Lowest level of a polyomino of 19 squares with repulsive, free and hard walls

· · · · A · ·
· · · · B C D
· · · E F · ·
G H I J K · ·
L M N O P · ·
· Q R S · · ·

In the union of these 19 unit squares, a particle has the energy ∫|∇ψ|² + ∮αψ², so that ∂ψ/∂n + αψ = 0 on the boundary. Here α = ∞ (hard, ψ = 0) along the right of S; α = 0 (free, or Neumann) along the bottom of CD; and α = 3 on every other wall. Bound the lowest eigenvalue λ, in the continuum. Where is the coarse lower bound's slack?

Bounds are rounded outwards (lower ones down, upper ones up). Gaps come from the printed bounds.

Along a straight run of squares, the energy per unit probability is at least the lowest level of an interval with the same length and end coefficients.

direction | runs | length | α at the ends | level ≥
along x | A | 1 | 3, 3 | 3.906
along x | BCD | 3 | 3, 3 | 0.741
along x | EF | 2 | 3, 3 | 1.421
along x | GHIJK, LMNOP | 5 | 3, 3 | 0.308
along x | QRS | 3 | 3, ∞ | 0.893
along y | ABFKP | 5 | 3, 3 | 0.308
along y | C, D | 1 | 0, 3 | 1.421
along y | EJOS | 4 | 3, 3 | 0.455
along y | GL | 2 | 3, 3 | 1.421
along y | HMQ, INR | 3 | 3, 3 | 0.741

No square's two runs are cheaper than K's, so slicing gives λ ≥ 0.616.

From above, try a piecewise bilinear ψ with these corner values:

 ·  ·  ·  ·  0  0  ·  ·
 ·  ·  ·  ·  0  1  0  0
 ·  ·  ·  1  3  2  1  0
 1  4  6  7 10  3  ·  ·
 3 12 19 19 13  3  ·  ·
 1  7 18 16  0  2  ·  ·
 ·  1  5  4  0  ·  ·  ·

Summed over A to S, ∫|∇ψ|² = (4 + 28 + 12 + 4 + 292 + 228 + 402 + 808 + 940 + 432 + 456 + 420 + 556 + 34 + 1210 + 534 + 928 + 952 + 960)/6 = 4600/3 and ∫ψ² = (4 + 94 + 42 + 4 + 1138 + 834 + 1092 + 4180 + 6322 + 5598 + 2118 + 1398 + 7330 + 11680 + 5764 + 960 + 2614 + 4636 + 1344)/36 = 14288/9. The integral of ψ² is 622/3 where α = 3. So λ ≤ 9699/7144 ≤ 1.358.

Hersch's method gives each shared edge its own number p, and adds p∫ψ² over that edge to the energy on one side and −p∫ψ² on the other, which changes nothing in total. Each square then separates into intervals with these Robin coefficients at their ends (α at walls), and λ is at least the lowest square's level. The table gives each interval's two coefficients and its ground state, with rounded constants and coordinates measured within the square, and adds up the exact levels, each rounded down.

square | x ends: ground state | y ends: ground state | level ≥
A | (3, 3): sin(1.98x + 0.58) | (−1.69, 3): sinh(1.65(1−y) + 0.62) | 3.906 − 2.738 = 1.168
B | (3, 0.61): sin(1.50x + 0.46) | (−1.1, 1.69): sinh(1.04(1−y) + 0.71) | 2.236 − 1.072 = 1.164
C | (−0.61, 0.86): sinh(0.504(1−x) + 0.67) | (0, 3): cos(1.19y) | −0.254 + 1.421 = 1.167
D | (−0.86, 3): sinh(0.509(1−x) + 0.17) | (0, 3): cos(1.19y) | −0.259 + 1.421 = 1.162
E | (3, 0.2): sin(1.31x + 0.41) | (−0.98, 3): sinh(0.747(1−y) + 0.25) | 1.717 − 0.558 = 1.159
F | (−0.2, 3): sin(1.05(1−x) + 0.34) | (−0.49, 1.1): sin(0.243(1−y) + 0.22) | 1.094 + 0.058 = 1.152
G | (3, −0.69): sin(0.368x + 0.12) | (−0.24, 3): sin(1.01(1−y) + 0.33) | 0.135 + 1.025 = 1.160
H | (0.69, −0.27): sin(0.452x + 0.58) | (−0.28, 3): sin(0.977(1−y) + 0.31) | 0.204 + 0.954 = 1.158
I | (0.27, −0.12): cos(0.335x − 0.68) | (−0.23, 3): sin(1.02(1−y) + 0.33) | 0.111 + 1.042 = 1.153
J | (0.12, 0.46): cos(0.727x − 0.16) | (−0.08, 0.98): cos(0.791y + 0.10) | 0.529 + 0.625 = 1.154
K | (−0.46, 3): sin(0.785(1−x) + 0.26) | (0.11, 0.49): cos(0.736y − 0.15) | 0.615 + 0.541 = 1.156
L | (3, −1): sinh(0.781x + 0.27) | (3, 0.24): sin(1.33y + 0.42) | −0.610 + 1.772 = 1.162
M | (1, −0.29): sin(0.581x + 0.53) | (0.64, 0.28): cos(0.911y − 0.61) | 0.338 + 0.829 = 1.167
N | (0.29, 0.22): cos(0.699x − 0.39) | (0.49, 0.23): cos(0.816y − 0.54) | 0.488 + 0.665 = 1.153
O | (−0.22, 0.79): cos(0.576x + 0.36) | (0.98, 0.08): cos(0.910y − 0.82) | 0.331 + 0.828 = 1.159
P | (−0.79, 3): sinh(0.304(1−x) + 0.10) | (3, −0.11): sin(1.12y + 0.36) | −0.093 + 1.246 = 1.153
Q | (3, −0.3): sin(0.958x + 0.31) | (3, −0.64): sin(0.494y + 0.16) | 0.918 + 0.244 = 1.162
R | (0.3, 0.35): cos(0.785x − 0.37) | (3, −0.49): sin(0.746y + 0.24) | 0.615 + 0.556 = 1.171
S | (−0.35, ∞): sin(1.31(1−x)) | (3, −0.98): sinh(0.747y + 0.25) | 1.715 − 0.558 = 1.157

Hence λ ≥ 1.152, set by F. Subdividing tightens this. Each row below uses the optimal p on its grid for the lower bound, and Rayleigh–Ritz with piecewise biquadratic functions for the upper one. Graded parts grow as 1:3:5:… from both ends.

parts per side | numbers p | functions | lower | upper | gap/upper | time
1 | 25 | 100 | 1.158 | 1.226 | 5.5% | 9 ms
2 equal | 126 | 352 | 1.181 | 1.217 | 3.0% | 20 ms
4 graded | 556 | 1312 | 1.195 | 1.211 | 1.3% | 60 ms
8 graded | 2328 | 5056 | 1.2018 | 1.2080 | 0.51% | 0.2 s
16 graded | 9520 | 19840 | 1.2046 | 1.2071 | 0.21% | 1.1 s

With undivided squares, the best p makes all 19 levels equal, and their Lagrange multipliers act as probabilities. On the best trial state the 19 inequalities have a total slack of 1.2071 − 1.158 ≈ 0.049. The shares, uncertified, are:

square | multiplier | trial probability | slack
N | 18.5% | 19.3% | 1.4%
O | 12.7% | 11.9% | 39.9%
M | 10.8% | 11.6% | 5.2%
I | 10.6% | 11.2% | 3.4%
J | 11.7% | 11.0% | 13.2%
R | 7.2% | 7.2% | 0.7%
H | 6.0% | 6.7% | 0.1%
K | 4.6% | 4.1% | 0.7%
Q | 3.7% | 3.9% | 1.6%
S | 2.8% | 2.6% | 12.1%
P | 3.0% | 2.6% | 7.0%
L | 2.0% | 2.2% | 2.5%
E | 2.4% | 2.1% | 7.5%
G | 1.5% | 1.7% | 0.1%
F | 2.0% | 1.6% | 2.6%
B | 0.3% | 0.2% | 2.0%
the other three together | 0.2% | 0.1% | <0.1%